Zero-point energy of ³²S¹H⁺ from local energies

The ³Σ⁻ state of ³²S¹H⁺, not rotating and with electron spin ignored, is modelled in cm⁻¹ on the whole line by

H = −49.86 d²/dx² + V, V = 32920y² − 1300y³ + 1600y⁴, y = 1 − e⁻ˣ < 1.

Here x = 1.7(r − 1.363) for a bond length r in Å, and the reduced mass 0.97703 u gives the kinetic coefficient K = 49.86. V was fitted to CCSD(T)/def2-TZVPP energies from 1.09 to 1.94 Å (rms error 3 cm⁻¹ about its unrounded minimum) and made to keep a single well outside that range; the rounded numbers define H.

Enclose the lowest eigenvalue E₀, and test the spectroscopic formulas for ³²S¹H⁺ against it. All claims are about this model, not about experiment.

Bounds, including any figure marked "at least", are rounded outwards (lower ones down, upper ones up). Slacks and percentages come from the printed numbers.

Expanding, V = 32920(x² − 1.039x³ + 0.6912x⁴ + …). Perturbation theory then gives levels Y₀₀ + ωₑ(v + ½) − ωₑxₑ(v + ½)², with ωₑ = 2√(49.86·32920) = 2562.3358, ωₑxₑ = 49.3242 and Dunham's constant Y₀₀ = 1.1379.

A Morse curve D(y − η)² has levels (2v + 1)√(KD)(1 − η) − K(v + ½)². With D = 32690 and η = 0.00022, V minus that curve is about −0.001582 + 14.38y + 230y² − 1300y³ + 1600y⁴, which is at least −0.2 (lowest at y = −0.026). So

E₀ ≥ √(49.86·32690)·0.99978 − 49.86/4 − 0.2 ≥ 1263.7.

For A = d/dx + W(y), H = K A†A + U with U = V − KW² + K(1 − y)dW/dy, so E₀ ≥ min U. A linear W repeats the Morse comparison. A term wy² in W would cancel the −1300y³ at w ≈ −0.507, and keeps U bounded below for |w| < √(1600/49.86) = 5.66. Take

W = −0.51964 + 25.73y − 0.504y²,
U ≈ 1269.43 + 0.1333y − 64.82y² − 6.839y³ + 1587y⁴.

U has minima 1268.77 at y = −0.142 and 1268.77 at y = 0.144, so E₀ ≥ 1268.7. That removes 80% of the Morse bound's slack. It is still 1.2 under the best upper bound below, 1269.94169. In an uncertified grid solution the discarded K⟨A†A⟩ accounts for 0.0030 cm⁻¹, and the rest is the mean of U above the bound.

From above, take φ = exp(−25.27x − 25.8e⁻ˣ). Integrating by parts, 51.6⟨yⁿ⁺¹⟩ = (1.06 − n)⟨yⁿ⟩ + n⟨yⁿ⁻¹⟩, so ⟨y⟩ = 0.02054, ⟨y²⟩ = 0.01940373, ⟨y³⟩ = 0.0004427 and ⟨y⁴⟩ = 0.0011115. The kinetic energy is 49.86·25.27/2, and

E₀ ≤ ⟨H⟩ ≈ 629.9811 + 638.7708 − 0.5756 + 1.7784, at most 1269.955.

The local energy Hφ/φ ≈ 1272.4 + 77.18y − 268.8y² − 1300y³ + 1600y⁴ has variance σ² = 112.44. Also V ≥ 32700y² − 9, which puts E₁ above 3709. Temple's inequality, E₀ ≥ ⟨H⟩ − σ²/(E₁ − ⟨H⟩), then lowers ⟨H⟩ by 112.44/(3709 − 1269.955) ≈ 0.0461, to E₀ ≥ 1269.908.

Now multiply φ by a polynomial F(y). Any positive ψ gives Barta's bound E₀ ≥ min Hψ/ψ, which is the factorization with W = −ψ′/ψ; a linear program chooses F for it. Temple's bound uses the F of lowest energy (Ritz's). Each slack is the distance below 1269.94169, relative to the anharmonic shift |E₀ − ωₑ/2| = 11.2.

degree ≤ | Barta | slack | Temple | slack | Ritz (upper) | time
0 | 1132 | 1230% | 1269.908 | 0.30% | 1269.955 | 200 ms
2 | 1252 | 160% | 1269.908 | 0.30% | 1269.955 | 400 ms
4 | 1269.47 | 4.2% | 1269.94168 | 8.9×10⁻⁵% | 1269.94170 | 500 ms
6 | 1269.9396 | 0.019% | 1269.94168 | 8.9×10⁻⁵% | 1269.94169 | 800 ms
8 | 1269.94120 | 0.0044% | 1269.94168 | 8.9×10⁻⁵% | 1269.94169 | 1.5 s

Barta's certificate for degree ≤ 4 is F = 1 − 0.01003y + 0.027y² + 0.191y³ + 0.049y⁴. Its local energy dips to 9779 at y = −2.492, 1269.480 at y = −0.148 and 1269.485 at y = 0.131, while φ has an rms width of 0.14 in y. Sturm's theorem shows that neither F nor (H − 1269.47)(Fφ)/φ has a root with y ≤ 1.

Barta's bound passes Temple's for φ alone at degree 6. For ³²S¹H⁺ the best enclosure is 1269.94168 ≤ E₀ ≤ 1269.94169 cm⁻¹. Hence ωₑ/2 = 1281.2 is too high by at least 11, ωₑ/2 − ωₑxₑ/4 = 1268.84 is too low by at least 1.1 and ωₑ/2 − ωₑxₑ/4 + Y₀₀ = 1269.9748 is too high by at least 0.033.

Gaps and ratios use the printed bounds unless stated. Intermediate decimals and uncertified values are each rounded from full precision, but the tested formulas use the printed constants. The final lower bound is the table's at degree 4, and the worked certificates are lower rungs.